Thermal correlation of the spin-½ Kitaev–Heisenberg model on the star (3.12.12) lattice at T = 25

The infinite star (3.12.12) lattice has sites A to F in each cell (x,y). With a bare letter meaning cell 0, the bonds of type 1 are the translates of A–B, C–D and E–F; those of type 2 are the translates of A–C, B–E(−1,0) and D–F; those of type 3 are the translates of A–F(0,−1), B–C and D–E. Each site has Pauli matrices X, Y, Z, and H is the sum of 5 XᵢXⱼ + YᵢYⱼ + ZᵢZⱼ over bonds of type 1, XᵢXⱼ + 5 YᵢYⱼ + ZᵢZⱼ over bonds of type 2 and XᵢXⱼ + YᵢYⱼ + 5 ZᵢZⱼ over bonds of type 3. Bound ⟨X₁X₂⟩, where spin 1 is on A and spin 2 is on B, in any equilibrium state at temperature T = 25 that has all of H's symmetries.

Bounds are rounded outwards (lower ones down, upper ones up), unless marked "about". Gaps come from the printed numbers.

In equilibrium no local operator a can lower the free energy, which gives the energy–entropy balance ⟨a†[H,a]⟩/T ≥ ⟨a†a⟩ ln(⟨a†a⟩/⟨aa†⟩). The right side is convex, and so at least its tangent (1 + t)⟨a†a⟩ − c⟨aa†⟩ whenever c ≥ eᵗ.

Number the nearby sites 3 = C, 4 = F(0,−1), 5 = E(−1,0). Then [H, X₁] = −2iZ₁Y₂ + 2iY₁Z₂ − 10iZ₁Y₃ + 2iY₁Z₃ − 2iZ₁Y₄ + 10iY₁Z₄ and [H, Z₁] = −10iY₁X₂ + 2iX₁Y₂ − 2iY₁X₃ + 10iX₁Y₃ − 2iY₁X₄ + 2iX₁Y₄, and so on. Symmetry, with complex conjugation, reduces the averages needed below to m₁ = ⟨X₁X₂⟩, m₂ = ⟨Z₁Z₂⟩, m₃ = ⟨Z₁Z₄⟩, m₄ = ⟨X₁X₄⟩, m₅ = ⟨Z₂Z₄⟩, m₆ = ⟨Y₂Y₄⟩ and m₇ = ⟨X₂X₄⟩. Each inequality is scaled to whole numbers.

For a lower bound:
a = −iY₂ + X₁Z₂ − iY₁ + Z₁X₂ has ⟨a†a⟩ = 4 − 4m₁ + 8m₂, ⟨aa†⟩ = 4 + 4m₁ and ⟨a†[H,a]⟩ = 32 − 80m₁ + 16m₂ − 40m₃ − 16m₄ − 40m₅ − 8m₆ + 8m₇, and with t = 1, c = 11/4 gives 107 + 395m₁ − 384m₂ − 40m₃ − 16m₄ − 40m₅ − 8m₆ + 8m₇ ≥ 0.
a = −iY₂ + X₁Z₂ + iY₁ − Z₁X₂ has ⟨a†a⟩ = 4 − 4m₁ − 8m₂, ⟨aa†⟩ = 4 + 4m₁ and ⟨a†[H,a]⟩ = 48 − 80m₁ − 64m₂ − 40m₃ − 16m₄ + 40m₅ + 8m₆ + 8m₇, and with t = 1, c = 11/4 gives 123 + 395m₁ + 336m₂ − 40m₃ − 16m₄ + 40m₅ + 8m₆ + 8m₇ ≥ 0.
Added with weights 6, 7, these make 1503 + 5135m₁ + 48m₂ − 520m₃ − 208m₄ + 40m₅ + 8m₆ + 104m₇ ≥ 0. As no m exceeds 1 in size, m₁ ≥ −187/395, about −0.473.

For an upper bound:
a = −iY₂ − X₁Z₂ + iY₁ + Z₁X₂ has ⟨a†a⟩ = 4 + 4m₁, ⟨aa†⟩ = 4 − 4m₁ − 8m₂ and ⟨a†[H,a]⟩ = −48 − 88m₁ − 24m₂ − 40m₃ − 16m₄ − 8m₇, and with t = 0, c = 1 gives −6 − 36m₁ − 28m₂ − 5m₃ − 2m₄ − m₇ ≥ 0.
a = −iY₂ − X₁Z₂ − iY₁ − Z₁X₂ has ⟨a†a⟩ = 4 + 4m₁, ⟨aa†⟩ = 4 − 4m₁ + 8m₂ and ⟨a†[H,a]⟩ = −32 − 72m₁ − 24m₂ − 40m₃ − 16m₄ − 8m₇, and with t = 1/4, c = 9/7 gives −199 − 2279m₁ + 1632m₂ − 280m₃ − 112m₄ − 56m₇ ≥ 0.
The positive operator (1 + X₂X₄)(1 + X₁X₄) gives 1 + m₁ + m₄ + m₇ ≥ 0.
Added with weights 57, 1, 111, these make −430 − 4220m₁ + 36m₂ − 565m₃ − 115m₄ − 2m₇ ≥ 0. As no m exceeds 1 in size, m₁ ≤ 72/1055, about 0.068.

Imposing this for every a on k connected sites, at 12 equally spaced t up to ±0.6875, with stationarity and positive density matrices on k + 1 sites, is a semidefinite program. Gaps are relative to the size of a 14-site cluster's uncertified −0.19.
k | shapes of k sites | unknown averages | m₁ ≥ | m₁ ≤ | gap | time
1 | 1 | 4 | −1.000 | 0.275 | 671% | 0.1 s
2 | 2 | 7 | −0.306 | −0.112 | 102% | 0.2 s
3 | 2 | 66 | −0.235 | −0.138 | 51% | 2 s

At k = 3, the range is [−0.578, 0.578] without the balance inequalities, [−0.476, −0.131] with only the negative t, [−0.235, −0.118] with only the positive t, and [−0.241, −0.137] with four t up to ±0.5625. Leaving out stationarity changes neither end by as much as 0.001. At other temperatures, with the t spaced to suit, it is [−0.053, −0.046] at T = 100, [−0.111, −0.085] at T = 50, [−0.442, −0.179] at T = 25/2 and [−0.577, −0.177] at T = 25/4.